Covering a molecule with small reduced density matrices: 10 electrons in 8 orbitals of Ni(CO)₂

Ni(CO)₂, bent to 120°. It lies in the yz plane. Bond lengths in Å: C4–O5 1.15. We keep 10 electrons in 8 localized RHF/def2-SVP orbitals, and freeze the other 46. Filled in the mean field: 1 = σ(C4–O5), 2 = sp(C4), 3 = π(C4–O5), 4 = πx(C4–O5), 5 = dxz(Ni). Empty: 6 = πx*(C4–O5), 7 = π*(C4–O5), 8 = σ*(C4–O5).

H = Σ h_pq E_pq + ½ Σ (pq|rs)(E_pq E_rs − δ_qr E_ps), where E_pq = a_p†a_q + b_p†b_q, and a and b annihilate up and down electrons. Our bounds are for this finite model, defined by these rounded integrals, with h_pq = h_qp, (pq|rs) = (qp|rs) = (rs|pq) and all others zero. Repulsion integrals under 12 were replaced by their mean field. All energies are in millihartree.
h11 = −6179, h22 = −4255, h33 = −4814, h44 = −4800, h55 = −3300, h66 = −4244, h77 = −4207, h88 = −4178, h12 = 38, h18 = 299, h23 = −2, h27 = 23, h28 = −131, h37 = 192, h45 = 19, h46 = 209, h56 = 113, h78 = 3
(11|11) = 951, (11|22) = 420, (11|33) = 689, (11|44) = 684, (11|55) = 217, (11|66) = 568, (11|77) = 540, (11|88) = 775, (22|22) = 626, (22|33) = 353, (22|44) = 360, (22|55) = 362, (22|66) = 496, (22|77) = 490, (22|88) = 467, (33|33) = 658, (33|44) = 594, (33|55) = 201, (33|66) = 478, (33|77) = 483, (33|88) = 601, (44|44) = 642, (44|55) = 203, (44|66) = 512, (44|77) = 454, (44|88) = 598, (55|55) = 922, (55|66) = 297, (55|77) = 342, (55|88) = 247, (66|66) = 552, (66|77) = 493, (66|88) = 559, (77|77) = 524, (77|88) = 535, (88|88) = 705
(13|13) = 94, (14|14) = 93, (16|16) = 25, (17|17) = 23, (18|18) = 162, (23|23) = 13, (24|24) = 15, (26|26) = 66, (27|27) = 61, (28|28) = 37, (34|34) = 28, (36|36) = 12, (37|37) = 119, (38|38) = 35, (46|46) = 134, (48|48) = 35, (56|56) = 15, (67|67) = 21, (68|68) = 42, (78|78) = 40
(11|12) = −38, (11|18) = −107, (11|28) = 63, (11|37) = −70, (11|46) = −72, (11|56) = −32, (22|18) = 69, (22|28) = −59, (22|37) = 89, (22|46) = 98, (22|56) = −17, (33|12) = −22, (33|18) = −107, (33|28) = 49, (33|37) = −118, (33|46) = −104, (33|56) = −26, (44|12) = −21, (44|18) = −99, (44|28) = 48, (44|37) = −94, (44|46) = −113, (44|56) = −29, (55|18) = 24, (55|27) = −12, (55|28) = −46, (55|37) = 51, (55|46) = 45, (55|56) = 82, (66|46) = 22, (66|56) = −25, (77|18) = 17, (77|37) = 26, (77|46) = 21, (77|56) = −13, (88|12) = −23, (88|18) = −55, (88|28) = 33, (88|37) = −33, (88|46) = −32, (88|56) = −29
(12|18) = 26, (12|37) = 19, (12|46) = 20, (13|27) = 28, (13|38) = −19, (13|78) = 50, (14|26) = 30, (14|48) = −16, (14|68) = 52, (16|24) = 12, (16|26) = 16, (16|48) = 28, (17|27) = 15, (17|38) = 26, (18|28) = −24, (18|37) = 105, (18|46) = 112, (23|27) = 26, (24|26) = 30, (24|48) = 12, (25|26) = −12, (26|48) = 13, (26|68) = 26, (27|38) = 12, (27|78) = 25, (28|37) = −22, (28|46) = −23, (34|67) = 15, (36|47) = 12, (37|46) = 103

We want to raise a lower bound on the energy E of the lowest singlet by treating small clusters of orbitals exactly. Which clusters should they be, and how much does it matter that they agree where they overlap? The variational 2-RDM (two-electron reduced density matrix) lower bound, or bootstrap, is a semidefinite program. Its unknowns are the one- and two-body moments (expectation values), and it minimizes ⟨H⟩ under conditions that the true state meets. The moments that it finds, the minimizer, need not be those of any state. They can be taken real, and averaged over spin rotations and the changes of orbitals' signs that leave H unchanged. We start with the sum rules ⟨N⟩ = 10, ⟨E_pq N⟩ = 10⟨E_pq⟩ and ⟨S²⟩ = 0, and with ⟨O†O⟩ ≥ 0 for every O that removes two electrons (the P condition), adds two (Q) or moves one (G). At each step we try several further conditions, and keep the cheapest that gains at least nine tenths as much as the best.

For orbital 1, say, n1 = E11, m1 = 2 − n1, and z1, s1 and d1 project on zero, single and double occupation. A configuration lists the number of electrons in each orbital. The upper bound comes from a trial state, here the lowest singlet eigenvector, at −27146.401. Its main configurations, with their weights rounded down, are 22222000 94.1%, 22112110 1.5%, 22202200 1.0%, 22022020 0.78%, 12212101 0.41%, 12122011 0.37%. Numbers are computed in floating point unless they are called proved. Proved bounds are rounded outwards. Unproved energies and gains can be off by 1 in their last digit, as we round them so that they add up. Working uses the printed numbers, an expectation value given without working uses the unrounded moments, and a 0 may be a small number rounded.

Step 1. P, Q and G give −27155.193, which leaves a gap of 8.792. We show a few of the moments, rounded, in units of 10⁻⁴. We mostly pick ones that differ a lot from the trial state's, or that a test below depends on.
moment | meaning | trial state | minimizer
z1 | σ(C4–O5) empty | 18 | 28
m1n8 | holes in σ(C4–O5) times electrons in σ*(C4–O5) | 157 | 217
m2m4 | holes in sp(C4) times holes in πx(C4–O5) | 17 | 205
m2n6 | holes in sp(C4) times electrons in πx*(C4–O5) | 147 | 391
m2n7 | holes in sp(C4) times electrons in π*(C4–O5) | 127 | 371
E64² | a pair from πx(C4–O5) to πx*(C4–O5) | −2021 | −2277
E81² | a pair from σ(C4–O5) to σ*(C4–O5) | −816 | −984
Against the trial state, the minimizer changes the terms of H that move no electrons by +10.98. Among the others, it saves most on moving a pair from πx(C4–O5) to πx*(C4–O5) (−3.43), then a pair from σ(C4–O5) to σ*(C4–O5) (−2.71), then two electrons from π(C4–O5) and πx(C4–O5) to πx*(C4–O5) and π*(C4–O5) (−2.56).
With K = n6 + n7 + n8 electrons excited, ⟨K(K − 1)⟩/⟨K⟩ would be 1 for double excitations alone. It is 1.06 in the trial state and 1.74 in the minimizer, whose excitations come in larger bunches.

Erdahl's T1 condition is ⟨O†O + OO†⟩ ≥ 0 for any sum O of products of three annihilators. The three-body terms cancel. T2 is like T1, but for products of a creator followed by two annihilators. The negative eigenvalues of the whole T1 matrix, over spin orbitals, add up to −1523 in those units, with most weight on products of the orbitals 267 (14%), 348 (6%), 277 (5%) and 466 (5%). Those of T2 add up to −8872, led by 4†27 (4%), 3†26 (4%), 4†26 (3%) and 2†34 (3%).

To find the numbered tests, we scan thousands of simple inequalities at the minimizer, and pick a few that it breaks, favouring short ones with a large estimated gain.

(1) X = n8 − m1, the electrons in σ(C4–O5) and σ*(C4–O5) less 2, takes integer values, so X² ≥ X.
⟨X⟩ = ⟨n8 − m1⟩ = 189 − 139 = 50
⟨X²⟩ = ⟨m1 + n8 + 2 z1 + 2 d8 − 2 m1n8⟩ = 139 + 189 + 2(28) + 2(40) − 2(217) = 30
⟨½X(X − 1)⟩ = ½(30) − ½(50) = −10, which is impossible. The trial state gives 9.7.

We can ask that a few orbitals have a positive reduced density matrix, with only the electron numbers and spins that the other orbitals can complete. Its higher moments are new unknowns, shared with any other condition on those orbitals.
A condition's cost is its number of Lagrange multipliers: one for an equation or inequality, and r(r + 1)/2 for each spin block with r rows, which makes 6304 for P, Q and G. Its least eigenvalue is that of its matrix at the current minimizer, in the moments' units, with a row for each distinct product of operators. Its gain is the rise in the bound when we add it and solve again. A density matrix has a row for each allowed state. Higher moments are chosen to make the least eigenvalue as large as possible, even where kept conditions share them.
We rank the small sets of orbitals by an estimate of their gain, and try the leading ones and a few others. Once we have kept two sets of four orbitals, we rank only sets of three, and try a set of four only if a test points to it or it was a runner-up in the last step.
condition | cost | least eigenvalue | gain
density matrix of {1,8} | 15 | −1.1 | 0.037
density matrix of {1,2,8} | 105 | −2.2 | 0.587
density matrix of {2,4,6} | 105 | −3.4 | 0.299
density matrix of {2,4,7} | 105 | −4.0 | 0.545
density matrix of {2,5,8} | 105 | 0 | 0.000
density matrix of {1,2,6,8} | 902 | −0.74 | 1.020
density matrix of {2,4,6,8} | 902 | −1.3 | 1.110
We keep the density matrix of {2,4,6,8}, and the gap falls to 7.682.

T2′ extends T2 by letting each of its two squares add its own single annihilators, on any of the same orbitals, to O. Braces limit O to some orbitals. Doublet or quartet limits O to that spin. An independent density matrix keeps its higher moments to itself, which matters only if it has two or more orbitals in common with another. Three-positivity is ⟨O†O⟩ ≥ 0 for every O with terms of degree one and three, with the three-body moments as new unknowns.
How much of that density matrix was needed? Each of these follows from it, and is tried in its place.
condition | cost | least eigenvalue | gain | part of its gain
T1 on {2,4,6,8} | 220 | −37 | 0.160 | 14%
quartet T2 on {2,4,6,8} | 300 | −33 | 0.331 | 30%
density matrices of {2,4,6}, {2,4,8}, {2,6,8} and {4,6,8} | 420 | −3.4 | 0.347 | 31%
independent density matrices of {2,4,6}, {2,4,8}, {2,6,8} and {4,6,8} | 420 | – | 0.313 | 28%
T2′ on {2,4,6,8} | 2928 | −45 | 0.664 | 60%
T1 on {2,4,6,8} plus T2′ on {2,4,6,8} | 3148 | – | 0.673 | 61%
three-positivity on {2,4,6,8} | 5732 | −39 | 0.896 | 81%

Step 2.
moment | meaning | trial state | minimizer
m1n8 | holes in σ(C4–O5) times electrons in σ*(C4–O5) | 157 | 210
m2m3 | holes in sp(C4) times holes in π(C4–O5) | 18 | 198
m2n7 | holes in sp(C4) times electrons in π*(C4–O5) | 127 | 331
E32² | a pair from sp(C4) to π(C4–O5) | 99 | 149
E73E64 | electrons from π(C4–O5) to π*(C4–O5) and from πx(C4–O5) to πx*(C4–O5) | −2422 | −2613
⟨K(K − 1)⟩/⟨K⟩ is 1.59, against 1.06 in the trial state.

(2) An orbital that is empty or doubly occupied acts as a spin ½ (Anderson's pseudospin), which adding a pair flips. W = ¼[(n2 − 1)(n3 − 1) + (E23² + E32²)] is a product of the pseudospins of sp(C4) and π(C4–O5). It is ¼ or −¾ if neither is singly occupied, and otherwise 0. So W ≤ ¼(1 − s3).
⟨¼(1 − s3) − W⟩ = ⟨¼ m2 + ½ z3 − ¼ m2m3 − ½ E32²⟩ = ¼(205) + ½(114) − ¼(198) − ½(149) = −15.75, which is impossible. The trial state gives 27.9.

(3) X = m5 + n8 − m1 takes integer values, so X² ≥ X.
⟨X⟩ = ⟨m5 + n8 − m1⟩ = 15 + 184 − 139 = 60
⟨X²⟩ = ⟨m1 + m5 + n8 + 2 z1 + 2 z5 + 2 d8 − 2 m1m5 − 2 m1n8 + 2 m5n8⟩ = 139 + 15 + 184 + 2(26) + 2(3) + 2(39) − 2(13) − 2(210) + 2(6) = 40
⟨½X(X − 1)⟩ = ½(40) − ½(60) = −10, which is impossible. The trial state gives 10.6.

condition | cost | least eigenvalue | gain if independent | gain
density matrix of {2,3} | 15 | −8.4 | – | 0.070
density matrix of {1,2,8} | 105 | −1.4 | 0.435 | 0.471
density matrix of {1,5,8} | 105 | −0.33 | – | 0.067
density matrix of {2,3,6} | 105 | −3.9 | 0.417 | 0.478
density matrix of {2,3,7} | 105 | −3.6 | – | 0.259
density matrix of {2,4,7} | 105 | −1.0 | 0.106 | 0.171
density matrix of {2,7,8} | 105 | 0.19 | 0.000 | 0.000
density matrix of {1,2,3,8} | 902 | −0.82 | 1.028 | 1.058
density matrix of {1,2,7,8} | 902 | −0.46 | 0.717 | 0.761
We keep the density matrix of {1,2,3,8}, and the gap falls to 6.624.

Step 3.
moment | meaning | trial state | minimizer
m2m3 | holes in sp(C4) times holes in π(C4–O5) | 18 | 159
m2n6 | holes in sp(C4) times electrons in πx*(C4–O5) | 147 | 313
n6n7 | electrons in πx*(C4–O5) times electrons in π*(C4–O5) | 202 | 394
E73² | a pair from π(C4–O5) to π*(C4–O5) | −1757 | −1943
E63E74 | electrons from π(C4–O5) to πx*(C4–O5) and from πx(C4–O5) to π*(C4–O5) | 747 | 554
⟨K(K − 1)⟩/⟨K⟩ is 1.52, against 1.06 in the trial state.

The negative eigenvalues of T1 add up to −662, led by 267 (14%), 178 (5%), 348 (5%) and 377 (4%). Those of T2 add up to −4965, led by 3†26 (4%), 3†27 (3%), 4†27 (3%) and 7†37 (3%).

condition | cost | least eigenvalue | gain if independent | gain
density matrix of {1,3,4} | 105 | 0.40 | 0.000 | 0.000
density matrix of {2,3,6} | 105 | −2.3 | 0.348 | 0.506
density matrix of {2,3,7} | 105 | −1.7 | 0.133 | 0.168
density matrix of {3,6,7} | 105 | −1.7 | – | 0.093
We keep the density matrix of {2,3,6}, and the gap falls to 6.118.

In one more step we solve with 5 conditions, but the one that we would keep narrows the gap by only 2%. We stop without it.

These three additions cost 1909. Leaving out each addition in turn would lose 1.346, 1.086 and 0.506. For comparison, P, Q and G would leave 4.854 with all of T1 at a cost of 15792, or 0.363 with all of T2′ at a cost of 164856.

For the conditions that we kept, the Lagrange multipliers write H as a constant plus terms with nonnegative expectation values (a sum-of-squares certificate, too long to print). Rounding them and the trial state, checking in exact arithmetic and rounding the result outwards proves −27152.520 ≤ E ≤ −27146.400.
Evaluating the certificate in the trial state shows where the remaining gap is, rounded so as to add up: 0.086 in P, 1.574 in Q, 3.441 in G, 0.470 in the density matrix of {2,4,6,8}, 0.264 in the density matrix of {1,2,3,8} and 0.283 in the density matrix of {2,3,6}.